Effective mass along ∇x from the ground state's density, in an oblique lattice with plane group p1

In the infinite continuum, H = −∇² + (∇²√ρ)/√ρ has ground state √ρ, where

ρ = 1 − 0.3 C₁ − 0.15 C₂ + 0.5 C₃
C₁ = sin x
C₂ = sin y
C₃ = sin(x − y)

The coordinates are the phases of the reciprocal basis vectors, in which ∇² = ∂x² + 0.5∂x∂y + 2∂y². For small k along ∇x the lowest band is φ|k|². Bound φ = m/m*, which is also a mean-field condensate's superfluid fraction at this density.

Bounds are rounded outwards (lower ones down, upper ones up). Percentages come from the printed numbers.

For periodic u, the state √ρ exp(iκ(x + u)) has energy κ²J, where J = ⟨ρ|∇(x + u)|²⟩ is a mean over the cell. The best u is exact to order κ², so φ = min J. Subdividing the cell proves 0.14 ≤ ρ ≤ 1.86, so φ ≥ 0.14. By Cauchy–Schwarz, any conserved current also gives a lower bound. A uniform one gives φ ≥ 1/⟨1/ρ⟩ ≥ 0.74. At fixed x, ρ averages to 1 − 0.3 sin x, so the best u(x) gives the harmonic mean of that, φ ≤ 0.954.

Any u has a residual r = ∇·ρ∇(x + u), and correcting it would lower J by exactly ⟨r (−∇·ρ∇)⁻¹ r⟩. Replacing ρ there by its extremes puts the minimum between J − R/0.14 and J − R/1.86, where R = ⟨r (−∇²)⁻¹ r⟩. These twelve waves are needed, with −∇²f = tf:

wave | t | mean square
f₁ = cos x | 1 | 1/2
f₂ = cos y | 2 | 1/2
f₃ = cos(x − y) | 2.5 | 1/2
f₄ = sin x | 1 | 1/2
f₅ = sin y | 2 | 1/2
f₆ = sin(x − y) | 2.5 | 1/2
f₇ = sin(x + y) | 3.5 | 1/2
f₈ = sin 2x | 4 | 1/2
f₉ = sin(2x − y) | 5 | 1/2
f₁₀ = sin(x − 2y) | 8 | 1/2
f₁₁ = sin 2y | 8 | 1/2
f₁₂ = sin(2x − 2y) | 10 | 1/2

∇x·∇C₁ = f₁, ∇x·∇C₂ = 0.25 f₂ and ∇x·∇C₃ = 0.75 f₃. So u = 0 has r = −0.3 f₁ − 0.0375 f₂ + 0.375 f₃ and R = 0.3²×(1/2)/1 + 0.0375²×(1/2)/2 + 0.375²×(1/2)/2.5 ≈ 0.07348, giving 0.475 ≤ φ ≤ 0.961, which gains nothing from below. Next vary u in f₁, f₂ and f₃.

−∇·(C₁∇f₁) = f₈
−∇·(C₂∇f₁) = −(3/8) f₆ + (5/8) f₇
−∇·(C₃∇f₁) = −(1/8) f₅ + (7/8) f₉
−∇·(C₁∇f₂) = (7/8) f₆ + (9/8) f₇
−∇·(C₂∇f₂) = 2 f₁₁
−∇·(C₃∇f₂) = (1/8) f₄ + (15/8) f₁₀
−∇·(C₁∇f₃) = (7/8) f₅ + (13/8) f₉
−∇·(C₂∇f₃) = (3/8) f₄ − (17/8) f₁₀
−∇·(C₃∇f₃) = (5/2) f₁₂

With coefficients c₁, c₂ and c₃, J = 1 + 0.3 c₁ + 0.0375 c₂ − 0.375 c₃ + 0.5 c₁² + c₂² + 1.25 c₃². Near its minimum, u = −0.3 f₁ − 0.02 f₂ + 0.15 f₃ has J ≈ 0.9265 and
r = 0.0025 f₂ + 0.0096875 f₄ + 0.020625 f₅ + 0.011625 f₆ − 0.034875 f₇ − 0.09 f₈ + 0.204375 f₉ − 0.0290625 f₁₀ − 0.006 f₁₁ − 0.1875 f₁₂.
Then R ≈ 0.00736 (its largest parts being 57% from f₉, 24% from f₁₂ and 14% from f₈), so 0.873 ≤ φ ≤ 0.923. The best u has the symmetry of ∇x·∇ρ, and all such waves up to a cutoff give:

symmetrized waves in u | J ≤ | φ ≥ | φ ≤ | width/(1 − φ) | time
6 with t ≤ 2.5 | 0.927 | 0.874 | 0.923 | 58% | 10 ms
18 with t ≤ 8 | 0.921 | 0.900 | 0.919 | 23% | 1 ms
42 with t ≤ 19 | 0.9168 | 0.9138 | 0.9166 | 3.3% | 1 ms
94 with t ≤ 40 | 0.91611 | 0.91586 | 0.91609 | 0.27% | 10 ms
212 with t ≤ 95 | 0.9160464 | 0.9160373 | 0.9160457 | 0.010% | 16 ms
432 with t ≤ 193 | 0.91604399 | 0.91604382 | 0.91604398 | 0.00019% | 35 ms

So 1.09165064 ≤ m*/m ≤ 1.09165084. Second order in ρ − 1 gives 1 − 0.07348, which is provably too high, by about 12% of 1 − φ. Along ∇y, φ lies in [0.8971, 0.8972], so that direction is heavier.

Changing the modulation gives:

ρ | second order | certified φ
1 − 0.15 C₁ − 0.075 C₂ + 0.25 C₃ | 0.9816 | [0.9811, 0.9812]
1 − 0.15 C₂ + 0.5 C₃ | 0.9715 | [0.9692, 0.9693]
1 − 0.3 C₁ + 0.5 C₃ | 0.9269 | [0.9171, 0.9172]
1 − 0.3 C₁ − 0.15 C₂ | 0.9546 | [0.9533, 0.9534]